Levels of a linear potential with an exponential centre, bounded by its classical partition function

In the continuum in three dimensions, H = −∇² + V(r) (ħ = 1, mass ½), with V(r) = r − 2e^(−3r). Bound the lowest level E for ℓ = 0, 1, 2, 4, 7, 9 and 10, from integrals of the Boltzmann factor e^(−tV). Errors, in brackets, are relative to the kinetic energy.

Bounds are rounded outwards (lower ones down, upper ones up). Errors come from the printed numbers, unless stated otherwise.

Dividing out r^ℓ makes each of these levels a ground state in D = 3 + 2ℓ dimensions. There the classical partition function is Z = cJ/t^(D/2), with J = ∫r^(D−1) e^(−tV) dr and c = 2^(1−D)/Γ(D/2). Golden–Thompson gives e^(−tE) ≤ Z for every t (Symanzik's bound). One can instead bound the kinetic energy by the density's entropy (log-Sobolev), and then use Gibbs' variational principle. That raises the bound to E ≥ (D ln(e/2) − ln Z)/t, which is exact for an oscillator. For comparison, Hardy's inequality gives E ≥ min[V + 0.25(D − 2)²/r²]. From above, ψ = e^(−tV/2) has the energy ⟨V⟩ + 0.25t²⟨V′²⟩, where V′ = 1 + 6e^(−3r). Integrals are enclosed in interval arithmetic, and errors are measured from the middle of a validated node count's interval.

For ℓ = 0, D = 3, c = 1/(2√π) and 2.2498 < E < 2.2499, with a kinetic energy near 0.847.
- Hardy's inequality gives the minimum of V + 0.25/r², at r ≈ 0.64, so E ≥ 0.957 (153%).
- Symanzik, at t = 2: J ≈ 0.3748 and ln Z ≈ −3.287, so E ≥ 1.643 (72%).
- Log-Sobolev, at t = 1.7: J ≈ 0.51536, so tE is at least about 0.9206 + 2.7243, and E ≥ 2.144 (12%). Numerically, Gibbs' step causes 86% of the unrounded error.
- The trial state, at t = 1.3: ⟨V⟩ ≈ 2.0572 and ⟨V′²⟩ ≈ 2.11729, so E ≤ 2.952 (83%).

The log-Sobolev bound in the other sectors:
ℓ | c | t | J | ln Z | lower
1 | 1/(12√π) | 2.2 | 0.50264 | −5.7163 | 3.295 (4.3%)
2 | 1/(120√π) | 2.5 | 1.2069 | −8.3788 | 4.210 (2.4%)
4 | 1/(30240√π) | 2.9 | 29.815 | −13.3502 | 5.767 (1.4%)
7 | 1/(518918400√π) | 3.3 | 32058 | −20.4127 | 7.766 (0.90%)
9 | 1/(670442572800√π) | 3.5 | 9134900 | −24.9300 | 8.963 (0.75%)
10 | 1/(28158588057600√π) | 3.6 | 1.8022×10⁸ | −27.2623 | 9.533 (0.67%)

The other two lower bounds, the trial state's upper bound, and the true level with its uncertified kinetic energy:
ℓ | Hardy | Symanzik | trial state | E between | ⟨T⟩
1 | 2.46 (78%) | 2.64 (62%) | 3.65 (27%) | 3.3443 and 3.3444 | 1.14
2 | 3.47 (55%) | 3.41 (59%) | 4.41 (12%) | 4.2442 and 4.2443 | 1.42
4 | 5.15 (33%) | 4.69 (57%) | 5.893 (5.1%) | 5.7941 and 5.7942 | 1.93
7 | 7.24 (21%) | 6.32 (57%) | 7.873 (3.2%) | 7.7894 and 7.7895 | 2.60
9 | 8.47 (17%) | 7.30 (56%) | 9.063 (2.6%) | 8.9855 and 8.9856 | 3.00
10 | 9.06 (16%) | 7.76 (56%) | 9.629 (2.3%) | 9.5544 and 9.5545 | 3.18

Hardy beats Symanzik for ℓ = 2, 4, 7, 9 and 10, but never beats log-Sobolev here.